Glauber dynamics of a lattice gas on the centred square lattice

Every site of the centred square lattice (each corner site has 4 axial bonds and 4 diagonal bonds; each centre site has 4 diagonal bonds) has a particle (●) or none (○). A configuration's weight has a factor 1/3 per axial bond with both ends occupied, 0 per diagonal bond with both ends occupied, 1/8 per particle on corner sites and 2 per particle on centre sites. At rate 1 each site is redrawn given the rest. Bound the generator's least nonzero decay rate Δ, for all large periodic systems whose sides are multiples of 6 cells.

All bounds and ranges are rounded outwards (lower limits down, upper ones up). The percentage width comes from the printed bounds.

Dobrushin's bound. A one-site difference between two coupled copies heals at rate 1. It spreads to a neighbour no faster than its influence, the total variation by which it changes that neighbour's law. So Δ ≥ 1 − Σ influence. Throughout, outside neighbours are treated as independent, even if shared or adjacent, which only adds cases. A site's law, as one neighbour (the partner) changes, with one row for each value of its odds:
other neighbours | odds ●:○ without the partner | P(●) if the partner is ●, ○ | influence (decimals rounded up)
corner site, axial bond:
axial ●●●, diagonal ●●●● | 0:1 | 0, 0 | 0
axial ●●●, diagonal ○○○○ | 1:216 | 1/649, 1/217 | 0.0031
axial ●●○, diagonal ○○○○ | 1:72 | 1/217, 1/73 | 144/15841
axial ●○○, diagonal ○○○○ | 1:24 | 1/73, 1/25 | 48/1825
axial ○○○, diagonal ○○○○ | 1:8 | 1/25, 1/9 | 16/225
corner site, diagonal bond (largest only):
axial ●●●●, diagonal ○○○ | 1:648 | 0, 1/649 | 1/649
axial ●●●○, diagonal ○○○ | 1:216 | 0, 1/217 | 1/217
axial ●●○○, diagonal ○○○ | 1:72 | 0, 1/73 | 1/73
axial ●○○○, diagonal ○○○ | 1:24 | 0, 1/25 | 1/25
axial ○○○○, diagonal ○○○ | 1:8 | 0, 1/9 | 1/9
centre site, diagonal bond:
diagonal ●●● | 0:1 | 0, 0 | 0
diagonal ○○○ | 2:1 | 0, 2/3 | 2/3
Here weighting corner and centre sites 3:1 multiplies each term by the neighbour's weight over the site's, and 1 − max(4·16/225 + (4/3)·2/3, 12·1/9) is −1/3, so it fails.

Pairs. Minus the generator is a sum H of projectors hₓ = 1 − (conditional average over site x), which commute unless adjacent, so H² ≥ H + Σ{h,h′} over bonds. Also {h,h′} ≥ −c(th + h′/t) for any t > 0, with c the two sites' maximal correlation given the rest. The largest distinct values:
bond | their odds without each other | joint weights | c²
axial | 1:72, 1:8 | [[1,24], [216,1728]] | 3456²/(25·1944·217·1752) = 256/396025
axial | 1:24, 1:24 | [[1,72], [72,1728]] | 3456²/(73·1800·73·1800) = 2304/3330625
axial | 1:24, 1:8 | [[1,24], [72,576]] | 1152²/(25·648·73·600) = 256/136875
axial | 1:8, 1:8 | [[1,24], [24,192]] | 384²/(25·216·25·216) = 256/50625
diagonal | 1:216, 2:1 | [[0,1], [432,216]] | 432²/(1·648·432·217) = 2/651
diagonal | 1:72, 2:1 | [[0,1], [144,72]] | 144²/(1·216·144·73) = 2/219
diagonal | 1:24, 2:1 | [[0,1], [48,24]] | 48²/(1·72·48·25) = 2/75
diagonal | 1:8, 2:1 | [[0,1], [16,8]] | 16²/(1·24·16·9) = 2/27
So c ≤ 16/225 on axial bonds and 0.2722 on diagonal bonds. Then weighting corner and centre sites 7:6 multiplies each term by the neighbour's weight over the site's, and 1 − max(4·16/225 + (24/7)·0.2722, (14/3)·0.2722) is about −0.27, so it fails.

Clusters. A semidefinite program shares the products in H² among the bonds and the connected sets of k sites, so that each set's Σb{h,h′} + Σah is ≥ 0 for every boundary. Then Δ ≥ 1 − Σa, summed over the sets that contain a site.
k | shapes | boundary cases | Δ ≥ (each a constant) | Δ ≥ (each a depends on the neighbours) | unknowns in the latter | seconds
2 | 2 | 25 | fails (≈ −0.24) | fails (≈ −0.17) | 14 | 0.03
3 | 5 | 220 | 0.230 | 0.230 | 80 | 0.2
4 | 14 | 1764 | 0.420 | 0.425 | 305 | 6
Without the positive products of non-neighbours, k = 4 gives 0.131.

Upper bound. Δ ≤ ⟨H²⟩/⟨H⟩ for any test function. Take Σεₓuₓ, with u = 1, 0 on ●, ○ and ε changing sign across diagonal bonds only, of size 4:1 on corner and centre sites. With dₓ = hₓuₓ, the ratio is 1 + 2Σ_bonds Re(ε*ε′)⟨dd′⟩/Σ_sites |ε|²⟨d²⟩. Each average lies between its extremes over all boundary conditions of a surrounding patch:
patch | ⟨d²⟩ corner | ⟨d²⟩ centre | ⟨dd′⟩ axial | ⟨dd′⟩ diagonal | Δ ≤
14 sites (0.1 s) | 0.00136 to 0.00205 | 0.205 to 0.222 | 0.000011 to 0.000898 | 0.00085 to 0.00121 | 1.00
20 sites (1 s) | 0.00137 to 0.00205 | 0.217 to 0.222 | 0.000011 to 0.000018 | 0.00088 to 0.0012 | 0.895
Where the ranges allow a ratio of 1 or more, the bound comes from u on a single site, whose ratio is exactly 1. Per cell, the last is 1 + (64·0.000018 − 32·0.00088)/(16·0.00205 + 0.222). So 0.425 ≤ Δ ≤ 0.895, a width of 53% of the upper bound.